Uncertainty principles compared for a Coulomb-plus-quadratic potential in two dimensions

(a) A particle in two dimensions has H = −∇² + V with V = r²/4 + 2/r (ħ²/2m = 1). E₀ is its lowest energy with angular momentum ℓ = 1. Find which inequalities for the kinetic energy T bound E₀, and how well.
(b) As in (a), with V = r²/2 + 2/r.
(c) As in (a), with V = 4r² + 2/r.

Bounds are rounded outwards (lower ones down, upper ones up). Gaps and percentages come from the rounded numbers as printed.

(a) Writing ψ = re^(iθ)f(r) makes f a radial function in 4 dimensions, with ∇²f = f″ + 3f′/r and weight r³.

The radial field r^q has divergence (q + 3)r^(q − 1), so Cauchy–Schwarz gives 4T⟨r^(2q)⟩ ≥ (q + 3)²⟨r^(q − 1)⟩². The power means ⟨r^k⟩^(1/k) grow with k.

Hardy, q = −1. T ≥ ⟨1/r²⟩, so H ≥ U = r²/4 + 2/r + 1/r², and
  r²(U − 89/40) = r⁴/4 − 89r²/40 + 2r + 1 = (r − 11/6)²(r²/4 + 11r/12 + 71/240) + r/270 + 49/8640 ≥ 0
gives E₀ ≥ 89/40 = 2.225.

Coulomb, q = 0. With s = 1/⟨1/r⟩, T ≥ 9/(4s²), while ⟨r²⟩ ≥ s² and ⟨1/r⟩ = 1/s. So ⟨H⟩ ≥ F = s²/4 + 2/s + 9/(4s²), and
  s²(F − 51/20) = s⁴/4 − 51s²/20 + 2s + 9/4 = (s − 2)²(s²/4 + s + 1/4) + (1/5)(s − 5/2)² ≥ 0
gives E₀ ≥ 51/20 = 2.55.

Heisenberg, q = 1. With s = √⟨r²⟩, T ≥ 4/s², while ⟨r²⟩ = s² and ⟨1/r⟩ ≥ 1/s. So ⟨H⟩ ≥ F = s²/4 + 2/s + 4/s², and
  s²(F − 47/16) = s⁴/4 − 47s²/16 + 2s + 4 = s(s − 9/4)²(s/4 + 9/8) + (55/64)(s − 43/20)² + 141/5120 ≥ 0
gives E₀ ≥ 47/16 > 2.937.

Upper bound. The mean energy of any trial state is at least E₀. The state f = e^(−a²r²/2) has ⟨rⁿ⁺²⟩/⟨rⁿ⟩ = (n + 4)/(2a²) and ⟨r⟩ = 3√π/(4a), and kinetic energy 2a². So ⟨H⟩ = 2a² + 1/(2a²) + √π·a, which has a minimum near a = 0.618, and a = 3/5 gives E₀ ≤ 18/25 + 25/18 + 3√π/5 = 949/450 + 3√π/5 < 3.173.

So 2.937 ≤ E₀ ≤ 3.173, a gap of 19% of the height above the bottom of the well (1.25). Numerically (uncertified) E₀ ≈ 3.1418. On the same scale the lower bounds 2.225, 2.550 and 2.937 miss it by 73%, 47% and 16%, and the upper by 2.5%.

(b) Hardy, q = −1. T ≥ ⟨1/r²⟩, so H ≥ U = r²/2 + 2/r + 1/r², and
  r²(U − 29/10) = r⁴/2 − 29r²/10 + 2r + 1 = (r − 3/2)²(r²/2 + 3r/2 + 3/8) + (1/10)(r − 5/4)² ≥ 0
gives E₀ ≥ 29/10 = 2.9.

Coulomb, q = 0. With s = 1/⟨1/r⟩, T ≥ 9/(4s²), while ⟨r²⟩ ≥ s² and ⟨1/r⟩ = 1/s. So ⟨H⟩ ≥ F = s²/2 + 2/s + 9/(4s²), and
  s²(F − 27/8) = s⁴/2 − 27s²/8 + 2s + 9/4 = (s − 5/3)²(s²/2 + 5s/3 + 19/24) + s/108 + 11/216 ≥ 0
gives E₀ ≥ 27/8 = 3.375.

Heisenberg, q = 1. With s = √⟨r²⟩, T ≥ 4/s², while ⟨r²⟩ = s² and ⟨1/r⟩ ≥ 1/s. So ⟨H⟩ ≥ F = s²/2 + 2/s + 4/s², and
  s²(F − 79/20) = s⁴/2 − 79s²/20 + 2s + 4 = (s − 15/8)²(s²/2 + 15s/8 + 207/640) + (s − 865/512)² + 2271/262144 ≥ 0
gives E₀ ≥ 79/20 = 3.95.

Upper bound. The state f = e^(−a²r²/2) has ⟨rⁿ⁺²⟩/⟨rⁿ⟩ = (n + 4)/(2a²) and ⟨r⟩ = 3√π/(4a), and kinetic energy 2a². So ⟨H⟩ = 2a² + 1/a² + √π·a, which has a minimum near a = 0.749, and a = 3/4 gives E₀ ≤ 9/8 + 16/9 + 3√π/4 = 209/72 + 3√π/4 < 4.233.

So 3.950 ≤ E₀ ≤ 4.233, a gap of 16% of the height above the bottom of the well (1.82). Numerically (uncertified) E₀ ≈ 4.2046. On the same scale the lower bounds 2.900, 3.375 and 3.950 miss it by 72%, 46% and 14%, and the upper by 1.6%.

(c) Hardy, q = −1. T ≥ ⟨1/r²⟩, so H ≥ U = 4r² + 2/r + 1/r², and
  r²(U − 33/5) = 4r⁴ − 33r²/5 + 2r + 1 = (r − 5/6)²(4r² + 20r/3 + 67/180) + (49/36)(r − 31/42)² ≥ 0
gives E₀ ≥ 33/5 = 6.6.

Coulomb, q = 0. With s = 1/⟨1/r⟩, T ≥ 9/(4s²), while ⟨r²⟩ ≥ s² and ⟨1/r⟩ = 1/s. So ⟨H⟩ ≥ F = 4s² + 2/s + 9/(4s²), and
  s²(F − 41/5) = 4s⁴ − 41s²/5 + 2s + 9/4 = (s − 19/20)²(4s² + 38s/5 + 163/100) + (s − 881/1000)² + 691/250000 ≥ 0
gives E₀ ≥ 41/5 = 8.2.

Heisenberg, q = 1. With s = √⟨r²⟩, T ≥ 4/s², while ⟨r²⟩ = s² and ⟨1/r⟩ ≥ 1/s. So ⟨H⟩ ≥ F = 4s² + 2/s + 4/s², and
  s²(F − 99/10) = 4s⁴ − 99s²/10 + 2s + 4 = (s − 13/12)²(4s² + 26s/3 + 11/60) + 4(s − 2099/2160)² + 4417/583200 ≥ 0
gives E₀ ≥ 99/10 = 9.9.

Upper bound. The state f = e^(−a²r²/2) has ⟨rⁿ⁺²⟩/⟨rⁿ⟩ = (n + 4)/(2a²) and ⟨r⟩ = 3√π/(4a), and kinetic energy 2a². So ⟨H⟩ = 2a² + 8/a² + √π·a, which has a minimum near a = 1.32, and a = 4/3 gives E₀ ≤ 32/9 + 9/2 + 4√π/3 = 145/18 + 4√π/3 < 10.42.

So 9.90 ≤ E₀ ≤ 10.42, a gap of 9.3% of the height above the bottom of the well (5.62). Numerically (uncertified) E₀ ≈ 10.386. On the same scale the lower bounds 6.60, 8.20 and 9.90 miss it by 67%, 39% and 8.6%, and the upper by 0.60%.